¹²B in Elliott's model with Majorana exchange and spin–orbit coupling: Casimir bounds

¹²B is modelled as three protons and five neutrons in the p shell, a finite basis of three oscillator orbitals, outside ⁴He. In MeV,
H = −0.1 Q·Q − 0.2 M − 0.5 Σl·s,
where Q = Σ √(16π/5) r²Y₂ is Elliott's quadrupole operator within the shell (oscillator length 1), M sums the exchange of positions over all pairs, and Σl·s is the spin–orbit coupling. Bound the ground-state energy E.

Bounds are rounded outwards (lower ones down, upper ones up). Gaps come from the printed numbers.

E is at least the sum of the terms' separate minima, which group theory bounds. Q·Q = 4C − 3L(L + 1) ≤ 4C, with the SU(3) Casimir C = λ² + μ² + λμ + 3λ + 3μ. The orbital symmetry is a Young diagram of 8 boxes, with at most four columns (for the four spin–isospin states), the first two holding at least 5. Its greatest C comes from giving its rows to orbitals (n_z, n_x, n_y) in an extreme order, with λ = Σ(n_z − n_x) and μ = Σ(n_x − n_y). For [4 3 1],
4·(1,0,0) + 3·(0,1,0) + (0,0,1) = (4, 3, 1), so (λ, μ) = (1, 2) and C = 16.
M is fixed by the diagram, as pairs in a row minus pairs in a column: 9 − 5 = 4.
The three diagrams are:
diagram | quanta | (λ, μ) | C | M | −0.4 C − 0.2 M
[4 3 1] | (4, 3, 1) | (1, 2) | 16 | 4 | −7.2
[4 2 2] | 4·(1,0,0) + 2·(0,1,0) + 2·(0,0,1) = (4, 2, 2) | (2, 0) | 10 | 2 | −4.4
[3 3 2] | 3·(1,0,0) + 3·(0,1,0) + 2·(0,0,1) = (3, 3, 2) | (0, 1) | 4 | 0 | −1.6

Next, l·s is 1/2 in p3/2 and −1 in p1/2. Filling in that order with protons and with neutrons, Σl·s ≤ [3·(1/2)] + [4·(1/2) + 1·(−1)] = 5/2. Together, E ≥ −7.2 − 0.5·(5/2) = −8.45 MeV.

The density-matrix conditions DQG (⟨O†O⟩ ≥ 0 for O quadratic in the nucleon operators) and T1, T2 (⟨O†O + OO†⟩ ≥ 0 for cubic O), averaged over isospin with ⟨T²⟩ ≥ 2, treat the terms together. The caps Q·Q ≤ 64, M ≤ 4 and Σl·s ≤ 5/2 can be added to them. Gaps to the best upper bound are shares of the quadrupole energy's cap, 6.4 MeV, and the relaxations' means are uncertified.
method | bound | gap | ⟨Q·Q⟩ | ⟨M⟩ | ⟨Σl·s⟩ | time
separate minima | ≥ −8.45 | 23% | – | – | – | –
DQG | ≥ −10.28 | 51% | 86.23 | 5.88 | 0.95 | 30 ms
DQG, caps | ≥ −8.15 | 18% | 61.39 | 4.00 | 2.42 | 30 ms
DQG, T1, T2 | ≥ −10.16 | 49% | 86.88 | 5.92 | 0.56 | 70 ms
DQG, T1, T2, caps | ≥ −8.15 | 18% | 61.47 | 4.00 | 2.40 | 90 ms
Hartree–Fock | ≤ −5.79 | – | 44.57 | 3.93 | 1.10 | 0.1 s
diagonalization | ≤ −7.01 | – | 56.97 | 3.91 | 1.07 | 7 ms

The DQG optimum exceeds Q·Q's cap by 22.23 and M's cap by 1.88. Adding one cap alone raises its bound to −8.47 for Q·Q and −8.15 for M, and the other changes nothing to these digits. With T1 and T2, the optimum exceeds Q·Q's cap by 22.88 and M's cap by 1.92. Bounding only the mean of T² admits states of lower isospin, for which these caps needn't hold. In the best trial state, the terms fall short of their caps by 0.1·(64 − 56.97) ≈ 0.70 MeV (Q·Q), 0.2·(4 − 3.91) ≈ 0.02 MeV (M) and 0.5·(2.5 − 1.07) ≈ 0.72 MeV (Σl·s). In all, −8.15 ≤ E ≤ −7.01 MeV, with the lower bound from the row for DQG and caps, whose own certificate isn't printed. Any other diagram raises the separate minima by at least 2.8, and E is at most 1.44 above them, so the ground state has weight at least 1 − 1.44/2.8 ≥ 0.48 in [4 3 1].